Gap of a frustration-free condensate with 5 modes

N bosons with annihilators a, b, c, d, e have the Hamiltonian H/N, where H = B₁†B₁ + B₂†B₂ + 3B₃†B₃ and
B₁ = ac − b²
B₂ = ae − bd
B₃ = be − cd
Bound the least nonzero level Δ as N → ∞.

All bounds are rounded outwards (lower ones down, upper ones up). The percentage width comes from the printed bounds.

H is a sum of positive terms hᵢⱼ, one for each pair of particles. On monomials in the creation operators it acts by differentiation, and is an integer matrix. It conserves n(b) + 2n(c) − n(d) and n(b) + 2n(c) + n(e). Two particles: H = [[1,−2], [−1,2]] on ac,b²; H = [[1,−1], [−1,1]] on ae,bd; H = [[3,−3], [−3,3]] on be,cd; and H = 0 on any other pair. So a pair term has norm 6.

Upper bounds. A condensate φ on which every B vanishes has zero energy. Move one boson to an eigenvector of the weighted sum of ∇B∇Bᵀ/|φ|². That state is an eigenstate of H/N up to an error of order 1/√N, so each nonzero eigenvalue x is at least Δ. A search for condensates with low x gave these examples. By amplitudes a:b:c:d:e,
1:0:0:0:0 has [[0,0,0,0,0], [0,0,0,0,0], [0,0,1,0,0], [0,0,0,0,0], [0,0,0,0,1]], x³(x − 1)² = 0, so Δ ≤ 1.
0:0:1:0:0 has [[1,0,0,0,0], [0,0,0,0,0], [0,0,0,0,0], [0,0,0,3,0], [0,0,0,0,0]], x³(x − 1)(x − 3) = 0, so Δ ≤ 1.
0:0:0:1:0 has [[0,0,0,0,0], [0,1,0,0,0], [0,0,3,0,0], [0,0,0,0,0], [0,0,0,0,0]], x³(x − 1)(x − 3) = 0, so Δ ≤ 1.
0:0:0:0:1 has [[1,0,0,0,0], [0,3,0,0,0], [0,0,0,0,0], [0,0,0,0,0], [0,0,0,0,0]], x³(x − 1)(x − 3) = 0, so Δ ≤ 1.
0:0:0:1:1 has [[1,−1,0,0,0], [−1,4,−3,0,0], [0,−3,3,0,0], [0,0,0,0,0], [0,0,0,0,0]]/2, x³(4x² − 16x + 9) = 0, so Δ ≤ (4 − √7)/2 ≤ 0.6772.
1:1:1:6:6 has [[37,−38,1,−6,6], [−38,148,−110,−12,12], [1,−110,109,18,−18], [−6,−12,18,4,−4], [6,12,−18,−4,4]]/75, x³(375x² − 1510x + 896) = 0, so Δ ≤ 0.7234.

Lower bounds. H² sums products of pair terms that coincide (≥ 0), share one particle (T) or are disjoint (R ≥ 0). If T + tR ≥ κH for n particles and some fixed t, averaging over the n-subsets of N particles gives T + tR(n − 3)/(N − 3) ≥ κH(N − 2)/(n − 2). For large N the left side is at most H², so Δ ≥ κ/(n − 2). For n = 3, κ is the least generalized eigenvalue away from the zero mode. On the classes of connected states on which H acts, leaving out repeated spectra:
a²c,ab²: H = [[2,−2], [−2,2]], T = [[2,−2], [−2,2]], κ = 1
abc,b³: H = [[1,−6], [−1,6]], T = [[4,−24], [−4,24]], κ = 4
abe,acd,b²d: H = [[4,−3,−2], [−3,4,−2], [−1,−1,4]], T = [[7,−4,−6], [−4,6,−4], [−3,−2,10]], 7κ² − 28κ + 26 = 0, κ = (14 − √14)/7
ace,b²e,bcd: H = [[2,−2,−1], [−1,8,−3], [−1,−6,4]], T = [[2,−8,2], [−4,42,−17], [2,−34,15]], 7κ² − 42κ + 26 = 0, κ = (21 − √259)/7
ae²,bde,cd²: H = [[2,−1,0], [−2,4,−6], [0,−3,6]], T = [[2,−4,6], [−8,16,−24], [6,−12,18]], κ(κ − 4) = 0, κ = 0
bce,c²d: H = [[3,−6], [−3,6]], T = [[9,−18], [−9,18]], κ = 3
That proves nothing.
For n = 4, t = 1, κ is the least generalized eigenvalue away from the zero mode. On the classes of connected states on which H acts, leaving out repeated spectra:
a³c,a²b²: H = [[3,−2], [−3,2]], T + R = [[6,−4], [−6,4]], κ = 2
a²bc,ab³: H = [[2,−6], [−2,6]], T + R = [[10,−30], [−10,30]], κ = 5
a²be,a²cd,ab²d: H = [[5,−3,−2], [−3,5,−2], [−2,−2,4]], T + R = [[16,−8,−8], [−8,14,−6], [−8,−6,14]], 8κ² − 51κ + 80 = 0, κ = (51 − √41)/16
a²c²,ab²c,b⁴: H = [[4,−2,0], [−4,3,−12], [0,−1,12]], T + R = [[12,−8,24], [−16,20,−144], [4,−12,120]], κ² − 13κ + 28 = 0, κ = (13 − √57)/2
a²ce,ab²e,abcd,b³d: H = [[4,−2,−1,0], [−2,9,−3,−3], [−2,−6,5,−6], [0,−1,−1,9]], T + R = [[12,−14,−1,12], [−14,62,−19,−30], [−2,−38,28,−48], [4,−10,−8,66]], 23κ³ − 382κ² + 1933κ − 2746 = 0, κ = 2.378
a²e²,abde,acd²,b²d²: H = [[4,−1,0,0], [−4,5,−6,−4], [0,−3,7,−2], [0,−1,−1,6]], T + R = [[12,−7,6,4], [−28,29,−32,−24], [12,−16,30,−8], [4,−6,−4,28]], 5κ³ − 60κ² + 216κ − 213 = 0, κ = 1.608
abce,ac²d,b³e,b²cd: H = [[5,−6,−6,−2], [−3,8,0,−2], [−1,0,15,−3], [−1,−2,−9,7]], T + R = [[28,−38,−84,10], [−19,44,36,−18], [−14,12,186,−46], [5,−18,−138,54]], 47κ³ − 1026κ² + 6275κ − 11554 = 0, κ = 3.703
abe²,acde,b²de,bcd²: H = [[8,−3,−2,0], [−6,5,−2,−2], [−2,−1,10,−6], [0,−1,−6,8]], T + R = [[46,−19,−26,18], [−38,24,0,−10], [−26,0,96,−70], [18,−5,−70,62]], 5κ³ − 90κ² + 456κ − 639 = 0, κ = 2.346
ac²e,b²ce,bc²d: H = [[3,−2,−1], [−2,8,−6], [−1,−6,7]], T + R = [[6,−10,4], [−10,62,−52], [4,−52,48]], (10κ − 17)(κ − 8) = 0, κ = 17/10
ace²,b²e²,bcde,c²d²: H = [[3,−2,−1,0], [−1,14,−3,0], [−2,−12,7,−12], [0,0,−3,12]], T + R = [[6,−16,−2,12], [−8,156,−44,36], [−4,−176,85,−156], [6,36,−39,108]], 5κ³ − 110κ² + 626κ − 639 = 0, κ = 1.300
ade²,bd²e,cd³: H = [[2,−2,0], [−2,5,−9], [0,−3,9]], T + R = [[4,−10,18], [−10,34,−72], [6,−24,54]], κ² − 8κ + 6 = 0, κ = 4 − √10
bc²e,c³d: H = [[3,−9], [−3,9]], T + R = [[18,−54], [−18,54]], κ = 6
So Δ ≥ 0.418.

Lower bounds on Δ as n grows. Knabe's version uses only the n-particle gap ε and the pair term's norm, and the other columns are κ/(n − 2):
n | largest matrix | gap ε of H ≥ | Knabe (ε − 6)/(n − 2) | t = 0 | t = 1 | t = 100 | seconds
3 | 3 | 2.535 | none | none | none | none | 0.03
4 | 4 | 3.309 | none | 0.418 | 0.418 | 0.418 | 0.1
5 | 6 | 3.917 | none | 0.472 | 0.472 | 0.472 | 0.2
7 | 9 | 5.282 | none | 0.557 | 0.557 | 0.557 | 0.5
10 | 16 | 7.35 | 0.168 | 0.608 | 0.608 | 0.608 | 1
15 | 31 | 10.71 | 0.362 | 0.632 | 0.632 | 0.632 | 3

So 0.632 ≤ Δ ≤ 0.6772, a width of 6.7% of the upper bound. A worst state (uncertified) at n = 15, t = 100 has mean composition 4:1:2:44:49%, against 0:0:0:50:50% for the best condensate above.